Sturmian bounds for Li₂H₅¹⁰⁺ as a piece of the simple cubic lattice

Nuclei 1–7, of charges 3, 1, 1, 1, 3, 1, 1, are fixed at (0,0,1), (0,1,1), (1,0,1), (1,1,0), (1,1,1), (1,2,1) and (2,1,1), in units of 0.6. An electron in ℝ³, at distances r₁, …, r₇ from them, has H = −½Δ − 3/r₁ − 1/r₂ − 1/r₃ − 1/r₄ − 3/r₅ − 1/r₆ − 1/r₇ in atomic units. We enclose its ground energy E.

Bounds are rounded outwards (lower ones down, upper ones up), and the ratios Mv/v up for E's lower bound and down for its upper one. Gaps and percentages of −E come from the printed bounds.

The point group Cs makes the sites within {2,3} and {6,7} equivalent. The table gives the distances Rᵢⱼ, the potential of the other charges Zⱼ, and ⟨H⟩ (rounded up) in each nucleus's own 1s orbital. Distances, overlaps and matrices are shown rounded, but used unrounded.
site | to 1 | to 2 | to 3 | to 4 | to 5 | to 6 | to 7 | Σ Zⱼ/Rᵢⱼ | 1s energy
1 | 0 | 0.6 | 0.6 | 1.04 | 0.849 | 1.34 | 1.34 | 9.32 | −13.4
2 | 0.6 | 0 | 0.849 | 0.849 | 0.6 | 0.849 | 1.2 | 14.4 | −8.68
4 | 1.04 | 0.849 | 0.849 | 0 | 0.6 | 0.849 | 0.849 | 12.6 | −8.35
5 | 0.849 | 0.6 | 0.6 | 0.6 | 0 | 0.6 | 0.6 | 11.9 | −15.6
6 | 1.34 | 0.849 | 1.2 | 0.849 | 0.6 | 0 | 0.849 | 11.6 | −7.97
Site 5 gives E ≤ −15.6, and merging all 11 units of charge gives E ≥ −60.5.

In the inner product of −½Δ + k²/2, k/rᵢ = Σₙ Pᵢₙ/n, where Pᵢₙ projects on the n² Sturmians of shell n about site i (hydrogen orbitals, all with exponent k). So H ≥ −k²/2 exactly when K = Σ ZᵢPᵢₙ/n is at most k (Birman–Schwinger). Past shell N, replacing 1/n by 1/(N+1) raises K and gives a lower bound on E, while replacing it by 0 gives an upper bound. As Σₙ Pᵢₙ = 1, either leaves a finite matrix.

For N = 1, K ≤ 5.5 + ½Σ ZᵢPᵢ₁, and that sum's nonzero eigenvalues are those of Mᵢⱼ = S(Rᵢⱼ)Zⱼ, with the overlap S(R) = (1+kR)e^(−kR). For a positive v, the top one lies between the least and greatest (Mv)ᵢ/vᵢ (Collatz–Wielandt). At k = 7.1, S(0.6) = 0.074, S(0.849) = 0.017, S(1.04) = 0.0052, S(1.2) = 0.0019 and S(1.34) = 0.00077. Here are M, with its columns summed over equivalent sites, and a v:
M | 1 | 2,3 | 4 | 5 | 6,7 | v | Mv/v
1 | 3 | 0.149 | 0.005 | 0.051 | 0.002 | 3 | 3.103
2 | 0.223 | 1.017 | 0.017 | 0.223 | 0.019 | 1 | 2.390
4 | 0.016 | 0.034 | 1 | 0.223 | 0.034 | 1 | 1.784
5 | 0.051 | 0.149 | 0.074 | 3 | 0.149 | 3 | 3.175
6 | 0.002 | 0.019 | 0.017 | 0.223 | 1.017 | 1 | 1.729
So K ≤ 5.5 + 3.175/2 ≤ 7.1, and E ≥ −25.205.
For the upper bound, K ≥ Σ ZᵢPᵢ₁. At k = 4, S(0.6) = 0.308, S(0.849) = 0.148, S(1.04) = 0.081, S(1.2) = 0.048 and S(1.34) = 0.030. Here are M, with its columns summed over equivalent sites, and a v:
M | 1 | 2,3 | 4 | 5 | 6,7 | v | Mv/v
1 | 3 | 0.617 | 0.081 | 0.443 | 0.059 | 4 | 4.085
2 | 0.925 | 1.148 | 0.148 | 0.925 | 0.195 | 3 | 4.151
4 | 0.242 | 0.295 | 1 | 0.925 | 0.295 | 2 | 4.535
5 | 0.443 | 0.617 | 0.308 | 3 | 0.617 | 5 | 4.094
6 | 0.089 | 0.195 | 0.148 | 0.925 | 1.148 | 2 | 4.079
So K reaches 4.079 ≥ 4, and E ≤ −8.

More shells, with k tuned, give these bounds in interval arithmetic. Only functions invariant under Cs are needed, as the ground state is positive.
N | functions | tail 11/(N+1) | lower | upper | gap/(−E) | time
1 | 5 | 11/2 | −24.9 | −8.2 | 102% | 30 ms
2 | 22 | 11/3 | −18.2 | −12.2 | 37% | 20 ms
3 | 58 | 11/4 | −16.9 | −15.0 | 12% | 30 ms
4 | 120 | 11/5 | −16.63 | −16.04 | 3.6% | 40 ms
6 | 350 | 11/7 | −16.51 | −16.34 | 1.0% | 0.1 s
8 | 768 | 11/9 | −16.473 | −16.397 | 0.46% | 0.6 s
11 | 1870 | 11/12 | −16.457 | −16.423 | 0.21% | 3.9 s
From N = 6 to 11 the gap falls like N^−2.7. The upper bound passes site 5's −15.6 by N = 4. An uncertified Ritz calculation in 355 Gaussians gives −16.444.

A cut only misprices the weight beyond it. Here, uncertified, are the N = 11 trial state's weights ⟨Pᵢₙ⟩ in percent, the Gaussians' ⟨1/rᵢ⟩ = −∂E/∂Zᵢ, and the same derivative of the N = 2 lower bound.
site | n=1 | 2 | 3 | 4 | 5 | n>5 | ⟨1/rᵢ⟩ | at N=2
1 | 15.3 | 22.9 | 30.1 | 19.7 | 5.7 | 6.3 | 1.67 | 2.56
2 | 14.1 | 39.8 | 33.4 | 7.4 | 2.3 | 3.0 | 1.82 | 2.07
4 | 7.4 | 31.1 | 41.5 | 13.4 | 2.3 | 4.3 | 1.56 | 1.87
5 | 61.0 | 27.2 | 8.0 | 2.1 | 0.6 | 1.1 | 2.99 | 3.82
6 | 4.2 | 22.0 | 38.9 | 22.9 | 6.0 | 6.0 | 1.37 | 1.79
So ⟨−½Δ⟩ ≈ −16.44 + 3×1.67 + 2×1.82 + 1.56 + 3×2.99 + 2×1.37 ≈ 5.5. Cutting only some sites from 8 shells to 2 drops the lower bound from −16.48 to −17.04 for {1} (3.4% of −E), −16.84 for {6,7} (2.2%), −16.62 for {2,3} (0.85%), −16.58 for {4} (0.61%) and −16.56 for {5} (0.49%).

Taking one nucleus away, with the others fixed, releases its repulsion less the rise in E:
removed | N | new E | repulsion lost | net energy released
1 | 14 | [−12.474, −12.462] | [27.965, 27.966] | [23.970, 24.017]
2 | 7 | [−14.76, −14.64] | [14.368, 14.369] | [12.55, 12.71]
4 | 11 | [−14.958, −14.924] | [12.600, 12.601] | [11.067, 11.136]
5 | 9 | [−10.510, −10.438] | [35.606, 35.607] | [29.58, 29.70]
6 | 7 | [−15.179, −15.081] | [11.604, 11.605] | [10.22, 10.37]
Losing nucleus 5 provably releases most among these.